Choosing moments to bound the energy of a six-site cluster with nine bonds in the attractive Hubbard model

The six sites have one orbital each, and the nine bonds are 1–2–3–4–5, 1–3, 1–4, 1–5, 1–6 and 3–6. The Hamiltonian is H = −t Σ hᵢⱼ + U Σ nᵢ↑nᵢ↓, where hᵢⱼ = Σσ (c†ᵢσ cⱼσ + h.c.) hops along a bond. Here t = −1 and U = −2, so energies are in units of |t|.

E₀ is the lowest energy of this finite lattice model with four electrons. Which of 11 families of constraints raise a lower bound on it most cheaply?

Bounds are rounded outwards (lower ones down, upper ones up). Unless stated otherwise, gaps and percentages come from the printed numbers.

The one-electron levels are −2, −1.541, −0.512, 0, 0.772 and 3.281, so four free electrons close a shell below a gap of 1.029, at a total of −7.08. With the interaction, the best determinant found gives E₀ ≤ −8.80224, and a numerical eigenvector of spin 0 over 225 determinants gives E₀ ≤ −9.01054. Their difference, 0.20830, serves as the correlation energy.

A ground state makes the matrix ⟨A†B⟩ positive semidefinite for A, B in any list of operators, and has ⟨A†(Σnᵢ − 4)⟩ = 0, so the least ⟨H⟩ under these conditions is a lower bound. The first list has 1, cᵢσ, nᵢ, nᵢ↑nᵢ↓, cᵢ↑cᵢ↓, the spins Sᵢ and their adjoints. Averaging over spin rotations and the symmetry (2↔6) leaves 86 unknown moments, and the bound is −11.08158, which up to rounding is the free value plus U for two pairs. No state has the optimal moments found. They make site 1 empty, single and double with probabilities p₀ = 0.447, p₁ = 0.000 and p₂ = 0.553, for which Cauchy–Schwarz limits √(⟨h₁₂⟩² + ⟨h₁₃⟩² + ⟨h₁₄⟩² + ⟨h₁₅⟩² + ⟨h₁₆⟩²) to √(8p₁)(√p₀ + √p₂) = 0.00, yet they have √(0.995² + 0.312² + 0.109² + 1.365² + 0.995²) = 1.99.

At site 4 the equations of motion are
  [c₄↑, H] = c₁↑ + c₃↑ + c₅↑ − 2n₄↓c₄↑,
  [n₄↓c₄↑, H] = −2n₄↓c₄↑ + (n₄↓c₁↑ − S⁻₄c₁↓ + c†₁↓c₄↑c₄↓) + (n₄↓c₃↑ − S⁻₄c₃↓ + c†₃↓c₄↑c₄↓) + (n₄↓c₅↑ − S⁻₄c₅↓ + c†₅↓c₄↑c₄↓).
They suggest some of these 11 candidates, each taken together with adjoints, spin-rotated images and i ↔ j:
- Hubbard operators: nᵢ↓cᵢ↑ on the 6 sites
- bond hops: c†ᵢσ cⱼσ′ on the 9 bonds
- spin-dressed electrons: Sᶻᵢcⱼ↑ + S⁻ᵢcⱼ↓ on the 9 bonds
- charge-dressed electrons: nᵢcⱼ↑ on the 9 bonds
- pair-dressed holes: c†ⱼ↓cᵢ↑cᵢ↓ on the 9 bonds
- spin-3/2 operators: S⁺ᵢcⱼ↓ on the 9 bonds
- spin twists: Sᵢ×Sⱼ on the 9 bonds
- distant charge dressings: nᵢcₖ↑ on the 6 pairs i, k two bonds apart
- distant pairs: cᵢσ cₖσ′ on the 6 pairs i, k two bonds apart
- two-site density matrices: ρ ⪰ 0 on the 9 bonds
- three-site density matrices: ρ ⪰ 0 on the 14 connected triples

Each round tries every candidate left. The table gives the share of the remaining gap that it closes, and in brackets the moments that it adds. Of those that close at least 2% and a third of the round's largest share, the best per added moment is kept. A row ends when its family is kept. We stop after five rounds. Figures for sets whose bounds aren't printed use unrounded values.

candidate | round 1 | round 2 | round 3 | round 4 | round 5
Hubbard operators | 92% (32)
bond hops | 91% (140) | 31% (126) | 28% (89) | 19% (73) | 0% (57)
spin-dressed electrons | 50% (147) | 47% (154) | 67% (205) | 62% (240) | 76% (293)
charge-dressed electrons | 20% (137) | 53% (144)
pair-dressed holes | 0% (126) | 34% (158) | 79% (205) | 74% (240)
spin-3/2 operators | 0% (136) | 0% (122) | 0% (106) | 0% (106) | 0% (106)
spin twists | 0% (24) | 0% (24) | 0% (24) | 0% (24) | 0% (24)
distant charge dressings | 0% (63) | 8% (72) | 45% (72)
distant pairs | 0% (39) | 0% (32) | 0% (32) | 0% (26) | 0% (15)
two-site density matrices | 40% (21) | 1% (0) | <0.1% (0) | 0% (0) | 0% (0)
three-site density matrices | 90% (660) | 64% (628) | 81% (520) | 74% (508) | 59% (398)

round | added | moments | largest block | seconds for the kept set | E₀ ≥ | gap/correlation energy
1 | Hubbard operators | 118 | 10 | 0.06 | −9.17823 | 81%
2 | charge-dressed electrons | 262 | 23 | 0.1 | −9.08991 | 38%
3 | distant charge dressings | 334 | 26 | 0.2 | −9.05410 | 21%
4 | pair-dressed holes | 574 | 40 | 0.4 | −9.02193 | 5.5%
5 | spin-dressed electrons | 867 | 54 | 1.6 | −9.01333 | 1.3%

The pair-dressed holes work together with the Hubbard operators: they raise the bound by under 0.001 in round 1, but by 0.057 in round 2. Once the Hubbard operators are in, the gain from bond hops falls from 1.892 to 0.053. Leaving one family out of the final set multiplies its gap by 2.3 (Hubbard operators), 5.5 (charge-dressed electrons), 1.43 (distant charge dressings), 5.9 (pair-dressed holes) and 4.1 (spin-dressed electrons).

Here are some uncertified moments of the optima found, beside the symmetry-averaged trial state's. Spin correlations are left out where the energy needn't fix them yet.

moment | round 1 | round 2 | round 5 | trial state
⟨n₁⟩ | 1.279 | 1.289 | 1.345 | 1.348
⟨n₂⟩ | 0.343 | 0.346 | 0.339 | 0.338
⟨n₃⟩ | 1.006 | 1.012 | 1.053 | 1.056
⟨n₄⟩ | 0.572 | 0.540 | 0.504 | 0.503
⟨n₅⟩ | 0.456 | 0.467 | 0.421 | 0.418
⟨n₁↑n₁↓⟩ | 0.494 | 0.477 | 0.494 | 0.495
⟨n₂↑n₂↓⟩ | 0.065 | 0.067 | 0.057 | 0.056
⟨n₃↑n₃↓⟩ | 0.363 | 0.344 | 0.348 | 0.348
⟨n₄↑n₄↓⟩ | 0.170 | 0.144 | 0.118 | 0.116
⟨n₅↑n₅↓⟩ | 0.127 | 0.123 | 0.095 | 0.094
⟨h₁₂⟩ | −0.841 | −0.865 | −0.871 | −0.872
⟨h₁₃⟩ | −0.509 | −0.500 | −0.544 | −0.546
⟨h₁₄⟩ | −0.422 | −0.365 | −0.356 | −0.356
⟨h₁₅⟩ | −1.045 | −1.106 | −1.121 | −1.122
⟨h₂₃⟩ | −0.676 | −0.659 | −0.663 | −0.664
⟨S₁·S₂⟩ | – | – | −0.061 | −0.062
⟨S₁·S₃⟩ | – | – | −0.036 | −0.036
⟨S₁·S₄⟩ | – | – | −0.016 | −0.016
⟨S₁·S₅⟩ | – | – | −0.092 | −0.093

The mean occupations per one-electron orbital, each rounded on its own, are:

level | round 1 | round 2 | round 5 | trial state
−2.000 | 1.895 | 1.906 | 1.921 | 1.923
−1.541 | 1.765 | 1.821 | 1.846 | 1.847
−0.512 | 0.294 | 0.205 | 0.163 | 0.161
0.000 | 0.022 | 0.022 | 0.018 | 0.018
0.772 | 0.012 | 0.029 | 0.028 | 0.028
3.281 | 0.012 | 0.017 | 0.023 | 0.023

With the multipliers checked in interval arithmetic, the families kept give −9.01333 ≤ E₀ ≤ −9.01054. For other values of U, here is the bracket with the first list and Hubbard operators, and the share of it that one more family closes.

U | −8 | 1 | 2 | 4 | 8 | 16
E₀ ≤ | −18.251 | −6.420 | −5.925 | −5.276 | −4.654 | −4.224
E₀ ≥ | −18.742 | −6.483 | −6.140 | −5.828 | −5.583 | −5.423
bond hops | 18% | 50% | 48% | 42% | 33% | 26%
spin-dressed electrons | 16% | 77% | 78% | 78% | 74% | 67%
charge-dressed electrons | 68% | 49% | 44% | 43% | 42% | 40%
pair-dressed holes | 29% | 33% | 28% | 23% | 14% | 6%
spin-3/2 operators | 0% | 0% | 0% | 0% | 0% | 0%
spin twists | 0% | 0% | 0% | 0% | 0% | 0%
distant charge dressings | 8% | 8% | 7% | 7% | 6% | 4%
distant pairs | 0% | 0% | 0% | 0% | 0% | 0%
two-site density matrices | 15% | 1% | 10% | 23% | 22% | 18%
three-site density matrices | 71% | 70% | 76% | 78% | 69% | 56%